Casimir inequalities for the spin-1 Heisenberg J₁–J₂ chain

Each site n ∈ ℤ has a spin Sₙ of length 1 (ħ = 1), and

H = Σₙ [2 Sₙ·Sₙ₊₁ − Sₙ·Sₙ₊₂].

Bound the ground-state energy per site, e, in exact rationals by adding angular momenta.

Bounds and percentage ranges are rounded outwards (lower ends down, upper ends up). The gap and percentages come from the printed bounds.

Averaged over n, let x = ⟨Sₙ·Sₙ₊₁⟩ and y = ⟨Sₙ·Sₙ₊₂⟩, so that e = 2x − y. A block here is two groups of spins, with one coupling inside each and one between them. The pairs in a group of total length A add up to [A(A + 1) − Σs(s + 1)]/2, and groups of lengths A ≥ B have a scalar product in [−B(A + 1), AB]. A block's lowest level is a linear inequality on the means, and a linear program combines these.

Single bonds give x ≥ −2 and y ≤ 1, so e ≥ −4 − 1 = −5.

Blocks of three spins:
- S₂·(S₁ + S₃) ≥ −1×(2 + 1), so x ≥ −3/2 (the last optimum had −2).
Then e = 2x − y ≥ −3 − 1 = −4. An optimal point is x = −3/2, y = 1. Such blocks of four, five or six gain nothing in x and y alone.

All two-group blocks of up to six among seven consecutive spins, with 6 unknowns, stay at −4.

From above, take products of blocks in which two groups at full length are coupled to their least total spin. The projection theorem gives the moments, and a bond between blocks has their product. Periods of 1, 2, 3, 4 and 6 sites were searched.
- Single spins, repeated every two sites: point S₁ up and S₂ down. Then x = −1 and y = 1, so e ≤ −3.
- Pairs: nothing lower was found.
- Up to four spins: nothing lower was found.

Numerically, weighted clusters of 8 spins certify e ≥ −3.718 (3 s), and a matrix-product state of bond dimension 32 certifies e ≤ −3.632 (0.8 s). The gap between the rational bounds −4 and −3 is 1.00, about 28% of |e| ≈ 3.632. By the numerical bounds, the rational lower bound's own error is 28 to 37% of that gap.

The matrix-product state has x = −1.375 and y = 0.882 (uncertified). Its excess over −4 is the sum of each inequality's slack times its multiplier:

inequality | slack | multiplier | product
x ≥ −3/2 | 0.125 | 2 | 0.250
y ≤ 1 | 0.118 | 1 | 0.118

These products, from the rounded means, add up to 0.368.